Moment hierarchy for a Kitaev–Heisenberg-type model on the simplex-decorated square-octagon lattice, K = (1, 1, 1, 1), J = −0.1

Spins 1/2 with Pauli matrices σ = (X, Y, Z) sit on the infinite square-octagon lattice with every site replaced by a fully connected group of sites, one for each of its bonds. Its 2D cell has twelve sites (A1 to A4, B1 to B8), and A4(0,−1) is A4 shifted by (0,−1) cells. Each cell's 18 bonds form four symmetry classes:
class 1, K₁ = 1: x-bonds A1–B1, A2–B4, A3–B5, A4–B6; y-bonds A1–B2, A2–B7, A3–B3, A4–B8 (making three-site paths)
class 2, K₂ = 1: z-bonds B1–B2, B3–B5, B4–B7, B6–B8 (making dimers)
class 3, K₃ = 1: x-bonds B2–B3, B7–B8; y-bonds B1–B4, B5–B6 (making dimers)
class 4, K₄ = 1: z-bonds A1–A4(0,−1), A2–A3(1,0) (making dimers)
H = Σ K σᵞᵢσᵞⱼ + J Σ σᵢ·σⱼ counts each bond once, with J = −0.1. Here γ is the bond's own axis. Bound the ground-state energy per site, e.

Bounds and proved ranges are rounded outwards (lower ends down, upper ends up). Gaps and percentages come from the printed numbers.

Let k₁, k₂, k₃, k₄ be the means of ⟨σᵞσᵞ⟩ over each class and c₁, c₂, c₃, c₄ those of ⟨σ·σ⟩ over each class. Then e = (2/3)k₁ + (1/3)k₂ + (1/3)k₃ + (1/6)k₄ − (1/15)c₁ − (1/30)c₂ − (1/30)c₃ − (1/60)c₄. A symmetry that permutes the bonds' axes permutes X, Y and Z with them, by a rotation that includes time reversal if the permutation is odd. One bond is diagonal in Bell states, with levels −0.7, −1.1, 0.9, 0.9. Term by term, e ≥ −(3/2) × 1.1 = −1.6500.

Any state bounds e from above. These repeat a unit along the given cell vectors, perhaps with commuting or disjoint gates on top, so that interval arithmetic can evaluate them on the infinite lattice.
optimized unit | repeated by | e ≤
twelve unentangled spins | (1,0) (0,1) | −0.5 + 10⁻⁶
twelve spins with 18 commuting gates exp(−iθSᶻSᶻ), one a bond, in local axes | (1,0) (0,1) | −0.6990
two 12-site clusters | (1,1) (1,−1) | −0.7338
two 12-site clusters joined by four 4-site gates | (1,1) (1,−1) | −0.7432

The matrix ⟨P†Q⟩ over any list of operators is positive semidefinite in every state. A ground state averaged over symmetries keeps its energy, so entries can be equated under translations and 8 point operations, and many vanish or coincide by spin symmetries and time reversal. Optimizing over the remaining entries, or moments, is a semidefinite program, whose dual certificate is verified in interval arithmetic. Lists are centred on A1 and B1, with 1 included, and reach is the sum of an operator's sites' distances from the centre, in bonds. For example, with A1, B1, B2, A4(0,−1) as sites 0 to 3, the matrix's real part includes
P \ Q | X₀ | X₁ | X₂ | iZ₀Y₂ | iZ₀Y₃
X₀ | 1 | k₁ | ⟨X₀X₂⟩ | k₁ | ⟨Y₀Y₃⟩
X₁ | k₁ | 1 | ⟨X₁X₂⟩ | 0 | 0
X₂ | ⟨X₀X₂⟩ | ⟨X₁X₂⟩ | 1 | −⟨Z₀Z₂⟩ | 0
iZ₀Y₂ | k₁ | 0 | −⟨Z₀Z₂⟩ | 1 | ⟨Y₂Y₃⟩
iZ₀Y₃ | ⟨Y₀Y₃⟩ | 0 | 0 | ⟨Y₂Y₃⟩ | 1

rung | operators added (how many at each centre) | moments | e ≥ | relative gap to −0.7432 | seconds
1 | X, Y, Z to reach 1 (12+12); H's own bond strings to reach 1 (9+9) | 19 | −0.8710 | 17% | <0.1
2 | X, Y, Z to reach 3 (42+42); H's own bond strings to reach 4 (27+27) | 287 | −0.8710 | 17% | <0.1
3 | other Pauli strings on bonds to reach 4 (54+54) | 529 | −0.8284 | 11% | 0.2
4 | products of spins two steps apart to reach 2 (54+54) | 970 | −0.8173 | 10% | 0.5
5 | three-spin products to reach 2 (81+81) | 1159 | −0.8079 | 8.7% | 0.8
6 | H's own bond strings to reach 6 (51+51); other Pauli strings on bonds to reach 6 (102+102); products of spins two steps apart to reach 3 (72+72); three-spin products to reach 4 (243+243) | 4272 | −0.7907 | 6.4% | 19
Three-spin products live on connected triples.

Starting from rung 5's −0.8079, each group of operators is either dropped or extended by one shell, and the extensions' gains were used to choose rung 6:
operators | e ≥ if dropped | next reach (how many) | moments | e ≥ if extended
X, Y, Z | −0.8388 | 4 (66+63) | 1800 | −0.8060
H's own bond strings | −0.8081 | 5 (45+45) | 1591 | −0.8052
other Pauli strings on bonds | −0.8340 | 5 (90+90) | 1734 | −0.8014
products of spins two steps apart | −0.8140 | 3 (72+72) | 1474 | −0.8078
three-spin products | −0.8173 | 3 (189+189) | 1516 | −0.8007
Dropping X, Y, Z costs most, 0.0309 or 48% of that rung's gap. Of the extensions that were run, that of three-spin products gains most, 0.0072 or 11% of that rung's gap.

Rung 6 raises the −1.6500 found by hand to −0.7907, with a separate certificate that isn't printed. So −0.7907 ≤ e ≤ −0.7432, which is 0.2432 to 0.2907 below the unentangled state's −0.5. Diagonalizing 12 sites with periods (1,0) (0,1) gives an uncertified −0.7751. Minimizing and maximizing a mean under rung 5 and e ≤ −0.7432 bounds it too.
symmetry-averaged mean | rung 6, uncertified | best trial state | proved range
k₁ | −0.471 | −0.395 | −0.676 to −0.181
k₂ | −0.470 | −0.476 | −0.856 to −0.007
k₃ | −0.620 | −0.620 | not run
k₄ | −0.620 | −0.665 | not run
c₁ | −0.323 | −0.284 | not run
c₂ | −0.319 | −0.264 | not run
c₃ | 0.836 | 0.903 | not run
c₄ | 0.838 | 0.088 | ≥ −2.462

At other values of J, rung 5 and a state with commuting gates, its repeating unit and angles chosen afresh for each row, give these bounds, beside some of the rung's uncertified means:
J | e ≥ | e ≤ | relative gap | c₁ | c₂ | c₃ | c₄
−0.7 | −1.1153 | −0.9556 | 17% | 0.47 | 0.46 | 0.69 | 0.69
−0.5 | −0.9689 | −0.8014 | 21% | 0.27 | 0.26 | 0.76 | 0.76
−0.3 | −0.8607 | −0.7246 | 19% | −0.01 | −0.01 | 0.86 | 0.85
0.1 | −0.9688 | −0.8413 | 15% | −0.62 | −0.60 | −2.00 | −2.03
0.3 | −1.3162 | −1.1170 | 18% | −0.71 | −0.69 | −2.20 | −2.20
0.7 | −2.0574 | −1.7331 | 19% | −0.76 | −0.74 | −2.26 | −2.25